Bottom of the lowest band, from local energies, in a face-centred cubic lattice with space group F4̄3c

A particle in the infinite continuum has H = −∇² + V, where

V = −C₁ − 5 C₂ + C₃
C₁ = cos 2x + cos 2y + cos 2z
C₂ = sin 2x sin 2y sin 2z
C₃ = sin 5x sin 3y sin z − sin 5x sin y sin 3z + cyclic

Lengths are in units of a/2π and energies of (2πħ/a)²/2m, for a cube of side a. Reciprocal vectors G = (h, j, l) have integer entries that are all even or all odd, and |G|² = h² + j² + l². Bound the least energy E₀, which is measured from V's mean. “+ cyclic” adds the two images, under x → y → z → x, of all the terms before it in its sum.

Bounds are rounded outwards (lower ones down, upper ones up). Percentages come from the printed numbers.

Term by term V ≥ −(1×3 + 5×1 + 1×6) = −14, and subdividing the cell proves V ≥ v = −5.31. To improve on E₀ ≥ −5.31, write H = (∇ + ∇S)†·(∇ + ∇S) + ε, with S real and periodic. Here ε = V + ∇²S − |∇S|² is the local energy of exp(−S). The first term is nonnegative and annihilates exp(−S), so min ε ≤ E₀ ≤ max ε (Barta).

Build S from C₁ and C₂. Each symmetrized wave C below has −∇²C = tC, so its coefficient in ∇Cᵢ·∇Cⱼ is that in CᵢCⱼ times (tᵢ + tⱼ − t)/2.

wave | t | size at most
C₁ | 4 | 3
C₂ | 12 | 1
C₃ | 35 | 6
C₄ = cos(2x + 2y) + cos(2x − 2y) + cyclic | 8 | 6
C₅ = cos 4x + cos 4y + cos 4z | 16 | 3
C₆ = sin 4x sin 2y sin 2z + cyclic | 24 | 3
C₇ = cos(4x + 4y) + cos(4x − 4y) + cyclic | 32 | 6
C₈ = cos 4x cos 4y cos 4z | 48 | 1

C₁² = 3/2 + C₄ + (1/2) C₅, so |∇C₁|² = 6 − 2 C₅
C₁C₂ = (1/2) C₆, so ∇C₁·∇C₂ = −2 C₆
C₂² = 1/8 − (1/8) C₅ + (1/16) C₇ − (1/8) C₈, so |∇C₂|² = 3/2 − (1/2) C₅ − (1/4) C₇ + (3/2) C₈

For S = s₁C₁ + s₂C₂, ε has mean −6 s₁² − 1.5 s₂², and its terms include C₁ times −1 − 4 s₁, C₂ times −5 − 12 s₂ and C₃ times 1.

The coefficients −0.25 and −5/12 would make ∇²S cancel those terms of V. Tuned for a term-by-term estimate, S = −0.25 C₁ − 0.41 C₂ gives
ε = −0.62715 − 0.08 C₂ + C₃ + 0.20905 C₅ + 0.41 C₆ + 0.042025 C₇ − 0.25215 C₈.
The waves add up to at most 8.4415 in size, so E₀ ≥ −9.069, which is no better than v.

Tuned for the true minimum, S = −0.021 C₁ − 0.32 C₂ gives
ε = −0.156246 − 0.916 C₁ − 1.16 C₂ + C₃ + 0.052082 C₅ + 0.02688 C₆ + 0.0256 C₇ − 0.1536 C₈.
At (0, 0, 0), ε ≈ −2.748, and subdivision proves −2.758 ≤ ε ≤ 3.45 everywhere.

Since min ε is concave in S, it can be maximized numerically, and then proved by subdivision. The listed waves join S in order of their terms' sizes in the last ε above. The shortfall is measured from the upper end of −0.6182 ≤ E₀ ≤ −0.6181, which Ritz's method and a Schur complement give in 444 fully symmetric functions (the ground state is positive, so it has that symmetry).

waves in S | rounded coefficients of C₁, C₂ | E₀ ≥ | relative shortfall | time
C₁ and C₂ | −0.020, −0.32 | −2.758 | 346% | 0.8 s
+ C₃, C₅ | −0.19, −0.37 | −1.069 | 73% | 0.7 s
+ C₄, C₆, C₇, C₈ | −0.21, −0.40 | −0.803 | 30% | 0.8 s
+ 8 more from the previous row's ε | −0.22, −0.41 | −0.706 | 14% | 1.5 s

The dual of the first row minimizes the energy over densities subject only to the uncertainty relation ⟨−∇²⟩ ≥ 4 ⟨C₁⟩²/⟨6 − 2 C₅⟩ and those for other mixtures of C₁ and C₂. These means are uncertified:

mean of | relaxed density | ground state
C₁ | 0.08 | 0.66
C₂ | 0.088 | 0.097
C₃ | −2.4 | −0.03
−∇² | 0.18 | 0.56

Second-order perturbation theory gives −1²×(3/2)/4 − 5²×(1/8)/12 − 1²×(3/4)/35 ≈ −0.65685, which is provably too low, by about 6.3% of |E₀|.